A moment bootstrap for the Hubbard model on the dimerized chain at n = 3/4

Spin-½ electrons move on an infinite one-dimensional lattice with sites A and B in each cell. Each cell's bonds, with the far end's cell offset in brackets, are of two types:
  α (strong): A–B, with t = 1
  β (weak): B–A(1), with t = 0.7
Each site has two bonds.

  H = −Σ_bonds t T_ij + Σ_sites U d_i,

with T_ij = Σ_σ (c†_iσ c_jσ + h.c.), n_i = n_i↑ + n_i↓ and d_i = n_i↑ n_i↓. Here U = 4. There are n = 3/4 electrons per site, or 3/2 per cell, and e is the ground-state energy per site. Which families of operators raise the lower bound on e most?

Bounds on e are rounded outwards (lower ones down, upper ones up). Gaps and percentages come from the rounded bounds.

For any operators O_a, the matrix ⟨O_a† O_b⟩ is positive semidefinite. The expectation values (moments) of a ground state averaged over the symmetries of H obey this. So the least energy of all symmetric moments that do, and that have the given density, is a lower bound, which a sum of squares certifies. Sites are named by position, so B1 is site B of cell 1. The equation of motion
  [c↑(A1), H] = −0.7 c↑(B0) + 4 n↓(A1) c↑(A1) − c↑(B1)
suggests which O to try.

Positive density matrices on single bonds, kept throughout, give e ≥ −0.91116. At that optimum the amplitudes g = ⟨c†_i↑ c_j↑⟩ around a site have Σg² = 2 × 0.3405² ≈ 0.232, within Pauli's limit ⟨n↑⟩(1 − ⟨n↑⟩) = 0.375 × 0.625 ≈ 0.234. Operators are taken from windows: those of radius 0 to 4, counted in bonds, around the sites B0 A1 hold 2, 4, 6, 8 and 10 sites. Taking as O every c_i and c†_i in the largest window gives −0.87460. That optimum has Σg² = 2 × 0.298² ≈ 0.178. The site is empty, spin up, spin down or doubly occupied with probabilities 0.285, 0.340, 0.340 and 0.035, for which Cauchy–Schwarz allows 0.340(√0.285 + √0.035)² ≈ 0.177. Adding b_iσ = (2n_i,−σ − 1)c_iσ gives −0.75066. With windows of radius 0, 1, 2, 3 and 4 this bound is −0.91116, −0.76870, −0.76008, −0.75208 and −0.75066.

Upper bounds come from trial states. Uncorrelated sites, filled at random so as to minimize just the on-site terms, have energy 0. A Hartree–Fock state in a quadrupled cell (local spins up to 0.35, hardly any net spin, densities that differ by up to 0.26 on equivalent sites) gives e ≤ −0.52871. Matrix-product states of bond dimension 16, 40 and 100 give e ≤ −0.66059, −0.66388 and −0.66444. A gap is the distance from a lower bound to −0.66444, relative to the energy 0.66444 gained over the uncorrelated sites.

Each round now tries every remaining family and keeps the best. One-site operators fill the window of radius 3, and the others that of radius 2, which has 5 bonds. Here a pair i, j is a bond; a triple i, j, k is any three connected sites; ñ_i = n_i − 1; S is the spin. Adjoints and all spin components are included. The 3-site ρ is the density matrix of the sites A0 B0 A1. A ground state also has ⟨[H, O]⟩ = 0, which is tried for number-conserving O of low degree whose equation needs no new moments. Each entry is the rise of the rounded lower bound, in percent of the distance 0.08622 from −0.75066 to the upper bound, and 0 stands for anything under 0.05.
family | new moments at first | round 1 | round 2 | round 3 | round 4 | round 5 | round 6
{n_i, n_i², S_i, c†_i c_j} | 81 | 3.7 | 0 | 1.0 | 0 | 0 | 0
{c_i c_i, c_i c_j} | 27 | 0 | 0 | 0.3 | 0 | 0 | 0
ñ_i c_j | 61 | 9.4 | 5.7 | 10.0 | kept | kept | kept
S_i c_j | 74 | 37.1 | kept | kept | kept | kept | kept
c†_i c_j c_j | 60 | 5.8 | 3.7 | 3.3 | 4.3 | kept | kept
{c†_i b_j, b†_i b_j} | 123 | 2.3 | 0 | 0 | 0 | 0 | 0
S_i b_j | 74 | 8.2 | 13.0 | 7.9 | 4.0 | 1.9 | kept
ñ_i b_j | 61 | 11.7 | 2.3 | 4.7 | 1.4 | 0.7 | 0.6
c†_i c_j c_k | 208 | 9.0 | 15.6 | kept | kept | kept | kept
3-site ρ | 74 | 25.4 | 9.6 | 5.1 | 1.3 | 0.4 | 0.4
⟨[H, O]⟩ = 0 | 0 | 0.8 | 0.1 | 0.6 | 0.6 | 1.2 | 1.2
Most of what ñ_i b_j offered in round 1 is also supplied by S_i c_j.

In the ladder each row adds to those above it. The last columns are some uncertified means at one optimum. Sums and limits use their unrounded values.
added | moments | largest matrix | seconds for this solve alone | lower bound | gap | d_i | T_ij on α | T_ij on β | S_i·S_j on α | S_i·S_j on β | Σg² | its Cauchy–Schwarz limit
bonds only | 18 | 4 | <0.1 | −0.91116 | 37% | 0.062 | 1.362 | 1.362 | −0.283 | −0.283 | 0.232 | 0.204
c_i | 29 | 10 | <0.1 | −0.87460 | 32% | 0.035 | 1.193 | 1.193 | −0.323 | −0.323 | 0.178 | 0.177
b_i | 55 | 20 | <0.1 | −0.75066 | 13% | 0.038 | 1.122 | 0.976 | −0.306 | −0.298 | 0.138 | 0.180
S_i c_j | 129 | 30 | <0.1 | −0.71868 | 8.2% | 0.039 | 1.108 | 0.916 | −0.238 | −0.182 | 0.129 | 0.182
c†_i c_j c_k | 409 | 54 | 0.4 | −0.70522 | 6.1% | 0.041 | 1.097 | 0.911 | −0.227 | −0.167 | 0.127 | 0.183
ñ_i c_j | 518 | 64 | 0.5 | −0.69660 | 4.8% | 0.043 | 1.102 | 0.905 | −0.233 | −0.167 | 0.127 | 0.186
c†_i c_j c_j | 647 | 74 | 0.8 | −0.69293 | 4.3% | 0.044 | 1.100 | 0.907 | −0.237 | −0.173 | 0.127 | 0.187
S_i b_j | 870 | 84 | 1 | −0.69129 | 4.0% | 0.044 | 1.103 | 0.906 | −0.237 | −0.173 | 0.127 | 0.188
⟨[H, O]⟩ = 0 | 870 | 84 | 1 | −0.69027 | 3.9% | 0.046 | 1.111 | 0.909 | −0.237 | −0.170 | 0.129 | 0.189
all the others at once | 1330 | 94 | 2 | −0.68934 | 3.7% | 0.046 | 1.114 | 0.909 | −0.239 | −0.171 | 0.129 | 0.190

From the bound −0.69027 after round 6, leaving out c_i costs 0.02444; S_i c_j costs 0.01194; b_i costs 0.01086; c†_i c_j c_k costs 0.00754; ñ_i c_j costs 0.00545; c†_i c_j c_j costs 0.00246; S_i b_j costs 0.00161; ⟨[H, O]⟩ = 0 costs 0.00102.

The gap 0.02490 of the best bound splits among the terms of H by the difference of their uncertified means:
term | coefficient per site | mean in the bound | in the best trial state | part of the gap
d_i | 4 | 0.04643 | 0.04706 | 0.0025
T_ij on α bonds | −0.5 | 1.11367 | 1.10802 | 0.0028
T_ij on β bonds | −0.35 | 0.90925 | 0.85339 | 0.0196

Result: −0.68934 ≤ e ≤ −0.66444, a gap of 3.7%. The best mean-field energy found, −0.52871, is too high by 0.13573 to 0.16063.